Thermal correlation of the spin-½ XY model on the kagome lattice with two types of bond at T = 10

The infinite kagome lattice has sites A, B and C in each cell (x,y). With a bare letter meaning cell 0, the bonds of type 1 are the translates of A–B, A–B(−1,0), A–C and A–C(0,−1); those of type 2 are the translates of B–C and B–C(1,−1). Each site has Pauli matrices X, Y, Z, and H is the sum of −XᵢXⱼ − YᵢYⱼ over bonds of type 1 and (1/2) XᵢXⱼ + (1/2) YᵢYⱼ over bonds of type 2. Bound ⟨X₁X₂⟩, where spin 1 is on A and spin 2 is on B, in any equilibrium state at temperature T = 10 that has all of H's symmetries.

Bounds are rounded outwards (lower ones down, upper ones up), unless marked "about". Gaps come from the printed numbers.

In equilibrium no local operator a can lower the free energy, which gives the energy–entropy balance ⟨a†[H,a]⟩/T ≥ ⟨a†a⟩ ln(⟨a†a⟩/⟨aa†⟩). The right side is convex, and so at least its tangent (1 + t)⟨a†a⟩ − c⟨aa†⟩ whenever c ≥ eᵗ.

Number the nearby sites 3 = B(−1,0), 4 = C, 5 = C(0,−1), 6 = A(1,0), 7 = C(1,−1). Then [H, X₁] = 2iZ₁Y₂ + 2iZ₁Y₃ + 2iZ₁Y₄ + 2iZ₁Y₅ and [H, Z₁] = 2iY₁X₂ − 2iX₁Y₂ + 2iY₁X₃ − 2iX₁Y₃ + 2iY₁X₄ − 2iX₁Y₄ + 2iY₁X₅ − 2iX₁Y₅, and so on. Symmetry, with complex conjugation, reduces the averages needed below to m₁ = ⟨X₁X₂⟩, m₂ = ⟨Z₁Z₂⟩, m₃ = ⟨X₁X₆⟩, m₄ = ⟨X₁X₇⟩, m₅ = ⟨X₂X₃⟩ and m₆ = ⟨X₂X₅⟩. Each inequality is scaled to whole numbers.

For a lower bound:
a = Z₁ has ⟨a†a⟩ = 1, ⟨aa†⟩ = 1 and ⟨a†[H,a]⟩ = 16m₁, and with t = 0, c = 1 gives m₁ ≥ 0.
So m₁ ≥ 0.

For an upper bound:
a = X₂ + X₁ + iY₁Z₂ + iZ₁Y₂ has ⟨a†a⟩ = 4 + 8m₁ − 4m₂, ⟨aa†⟩ = 4 + 4m₂ and ⟨a†[H,a]⟩ = 8 + 44m₁ − 8m₂ + 8m₃ − 4m₄ + 8m₅ + 8m₆, and with t = 1/2, c = 5/3 gives 11 − 57m₁ + 89m₂ + 6m₃ − 3m₄ + 6m₅ + 6m₆ ≥ 0.
a = Z₂ + iX₁Y₂ − iY₁X₂ − Z₁ has ⟨a†a⟩ = 4 + 8m₁ − 4m₂, ⟨aa†⟩ = 4 − 8m₁ − 4m₂ and ⟨a†[H,a]⟩ = 16 + 60m₁ − 16m₂ + 8m₃ − 4m₄ + 8m₅ + 8m₆, and with t = 1, c = 11/4 gives 23 − 160m₁ − 23m₂ + 4m₃ − 2m₄ + 4m₅ + 4m₆ ≥ 0.
Added with weights 1, 4, these make 103 − 697m₁ − 3m₂ + 22m₃ − 11m₄ + 22m₅ + 22m₆ ≥ 0. As no m exceeds 1 in size, m₁ ≤ 183/697, about 0.263.

Imposing this for every a on k connected sites, at 12 equally spaced t up to ±0.6875, with stationarity and positive density matrices on k + 1 sites, is a semidefinite program. Gaps are relative to a 14-site cluster's uncertified 0.093.
k | shapes of k sites | unknown averages | m₁ ≥ | m₁ ≤ | gap | time
1 | 2 | 4 | −0.002 | 1.000 | 1077% | 0.1 s
2 | 2 | 14 | 0.062 | 0.161 | 106% | 0.2 s
3 | 6 | 134 | 0.075 | 0.119 | 47% | 4 s

At k = 3, the range is [−0.623, 0.622] without the balance inequalities, [0.075, 0.188] with only the negative t, [0.065, 0.120] with only the positive t, and [0.074, 0.121] with four t up to ±0.5625. Leaving out stationarity changes neither end by as much as 0.001. At other temperatures, with the t spaced to suit, it is [0.023, 0.027] at T = 40, [0.043, 0.055] at T = 20, [0.111, 0.266] at T = 5 and [0.137, 0.478] at T = 5/2.